Four particles with anharmonic springs in one dimension: the lowest level of each permutation symmetry

Four particles of equal mass move in the one-dimensional continuum at zero total momentum, with H = Σpᵢ²/2m + Σv(rᵢⱼ) over 6 pairs and v(r) = r² + 0.1 r⁴. Units are ħ = m = 1. Functions of their positions are sorted by Young diagrams, from the symmetric [4] to the antisymmetric [1,1,1,1]. Bound the bottom E of the spectrum for each diagram. Which orderings follow?

Bounds and ranges are rounded outwards (lower ends down, upper ends up). Gaps come from the printed numbers.

Pairs. At zero total momentum H is the sum over pairs of ap² + v with a = 2/4 (Hall–Post), so an even pair is above that operator's lowest even level, and an odd pair above its lowest odd one. These are at least 0.740 and 2.282. On average, even pairs outnumber odd ones by the diagram's content, Σ(column − row).
Stars. H is also half the sum, over each choice of a central particle, of the others moving independently around it in ap² + v with a = 1/3 (Lévy-Leblond). They must fill its levels as if each column of the diagram were one kind of fermion. Let Fₙ be the sum of the lowest n, and F′ₙ the same for particles that must vanish at the centre, which see each odd level twice. A column of length n then contributes [(4 − n)Fₙ + nF′ₙ₋₁]/2. The lowest states are at or above 0.600, 1.841, 3.159 and 4.543.
diagram | content | even, odd pairs | pairs: E ≥ | star sum | stars: E ≥
[4] | 6 | 6, 0 | 4.44 | 6 F₁ | 3.60
[3,1] | 2 | 4, 2 | 7.52 | F₂ + F′₁ + 3 F₁ | 6.08
[2,2] | 0 | 3, 3 | 9.06 | 2 F₂ + 2 F′₁ | 8.56
[2,1,1] | −2 | 2, 4 | 10.60 | 0.5 F₃ + 1.5 F′₂ + 1.5 F₁ | 9.22
[1,1,1,1] | −6 | 0, 6 | 13.69 | 2 F′₃ | 16.45
Stars beat pairs for [1,1,1,1].

Upper bounds come from one determinant for each column, a product that has exactly that symmetry because the columns fill nested sets of oscillator orbitals, the lowest being exp(−r²/2s). With Q quanta, their internal kinetic energy is (Q + 1.5)/2s, and their potential energy is a sum of Talmi integrals Iₖ, the means of v in the densities r²ᵏ exp(−r²/2s). As v is convex in r², any tangent α + λr² lies below it, and that solvable problem bounds E from the same side (envelope theory). The gap to the best lower bound is relative to the trial state's kinetic energy.
diagram | Q | ⟨V⟩ | s | E ≤ | envelope: E ≥ | gap
[4] | 0 | 6I₀ | 0.324 | 4.45 | 4.31 | 0.43%
[3,1] | 1 | 4I₀ + 2I₁ | 0.314 | 7.54 | 7.26 | 0.50%
[2,2] | 2 | (11/4)I₀ + (5/2)I₁ + (3/4)I₂ | 0.308 | 10.68 | 10.27 | 7.2%
[2,1,1] | 3 | (15/8)I₀ + (33/8)I₁ − (15/8)I₂ + (15/8)I₃ | 0.299 | 13.98 | 13.34 | 8.5%
[1,1,1,1] | 6 | (475/64)I₁ − (159/16)I₂ + (465/32)I₃ − (175/16)I₄ + (315/64)I₅ | 0.283 | 24.15 | 22.83 | 10%

What follows. The bounds order 10 of the 10 pairs of diagrams, through chains of these steps: [4] is below [3,1]; [3,1] is below [2,2]; [2,2] is below [2,1,1]; [2,1,1] is below [1,1,1,1]. The step from [4] to [3,1] costs between 3.070 and 3.100.